Counting the levels of ArH¹⁸⁺ under −20.48 at R = 2.5

An electron in ℝ³ has H = −½Δ − 18/r_A − 1/r_B in atomic units, with A and B fixed 2.5 apart. How many states, not counting spin, lie below E = −20.48?

Intervals for energies are rounded outwards (lower ends down, upper ends up). The percentage comes from the printed numbers.

The united atom, of charge 19, has n < 95/32 there, or 1 + 4 = 5 states. Separate atoms, each shifted by the other charge over R, have 1 + 4 = 5 on A under −502/25 and 0 on B under −332/25. The classical phase space holds 7.64. None of this is a proof.

With ξ = (r_A+r_B)/2.5, η = (r_B−r_A)/2.5 and axial angular momentum ±m, 2r_Ar_B(H + 20.48) splits into
X = −∂(ξ²−1)∂ + m²/(ξ²−1) + 64(ξ²−1) − 47.5ξ and Y = −∂(1−η²)∂ + m²/(1−η²) + 64(1−η²) − 42.5η.
Its positive prefactor keeps the number of negative directions, so each pair of eigenvalues with αᵢ + βⱼ < 0 is one level under −20.48, whose united-atom name has l = j+m and n = i+l+1. On Laguerre and Legendre series X and Y are diagonal plus squares. Dropping all squares gives αᵢ ≥ 16(2i+m+1) − m²/4 − 54625/1024 and βⱼ ≥ l(l+1) − 42.5. Keeping the squares among the first N and L coefficients raises these floors, and setting the other coefficients to zero gives ceilings. That brackets the number of levels at each m:
N | L | m=0 | m=1 | m≥2 | states | time
0 | 0 | 0–20 | 0–12 | 0–10 | 0–64 | 1 ms
2 | 3 | 2–15 | 1–8 | 0–4 | 4–39 | 7 ms
3 | 5 | 3–10 | 1–5 | 0–1 | 5–22 | 7 ms
4 | 7 | 3–6 | 1–2 | 0 | 5–10 | 6 ms
5 | 9 | 3–4 | 1 | 0 | 5–6 | 7 ms
6 | 12 | 3 | 1 | 0 | 5 | 9 ms

Here are the eigenvalues, each certified to a unit in its last place, and the last β with which each α has a negative sum. All of them grow with m, so the first empty m ends the list.
m = 0: α = −33.6, −3.4, 30.8, …; β = −24.9, 8.5, 37.8, …. −33.6 pairs up to 8.5 (1sσ, 2pσ); −3.4 pairs up to −24.9 (2sσ).
m = 1: α = −19.6, 12.7, …; β = −7.3, 24.2, …. −19.6 pairs up to −7.3 (2pπ).
m = 2: α = −5.4, …; β = 10.5, …. No sum is negative.
That makes exactly 3 + 2×(1) = 5 states.

The last level in is 2sσ, in [−40.9, −40.8], and the first out is 3dσ, in [−18.5, −18.4]. Phase space was 53% too high.

At R = 1.25, X's last terms become 16(ξ²−1) − 23.75ξ, and Y's 16(1−η²) − 21.25η.
m = 0: α = −18.0, −3.6, 14.6, …; β = −11.8, 5.7, 19.0, …. −18.0 pairs up to 5.7 (1sσ, 2pσ); −3.6 pairs up to −11.8 (2sσ).
m = 1: α = −11.9, 4.6, …; β = −2.1, 13.6, …. −11.9 pairs up to −2.1 (2pπ).
m = 2: α = −5.6, …; β = 7.8, …. No sum is negative.
That makes exactly 3 + 2×(1) = 5 states.

At R = 5, X's last terms become 256(ξ²−1) − 95ξ, and Y's 256(1−η²) − 85η.
m = 0: α = −65.0, −2.9, 63.2, …; β = −51.4, 14.0, 75.3, …. −65.0 pairs up to 14.0 (1sσ, 2pσ); −2.9 pairs up to −51.4 (2sσ).
m = 1: α = −35.0, 29.2, …; β = −17.7, 45.7, …. −35.0 pairs up to −17.7 (2pπ).
m = 2: α = −4.9, …; β = 16.0, …. No sum is negative.
That makes exactly 3 + 2×(1) = 5 states.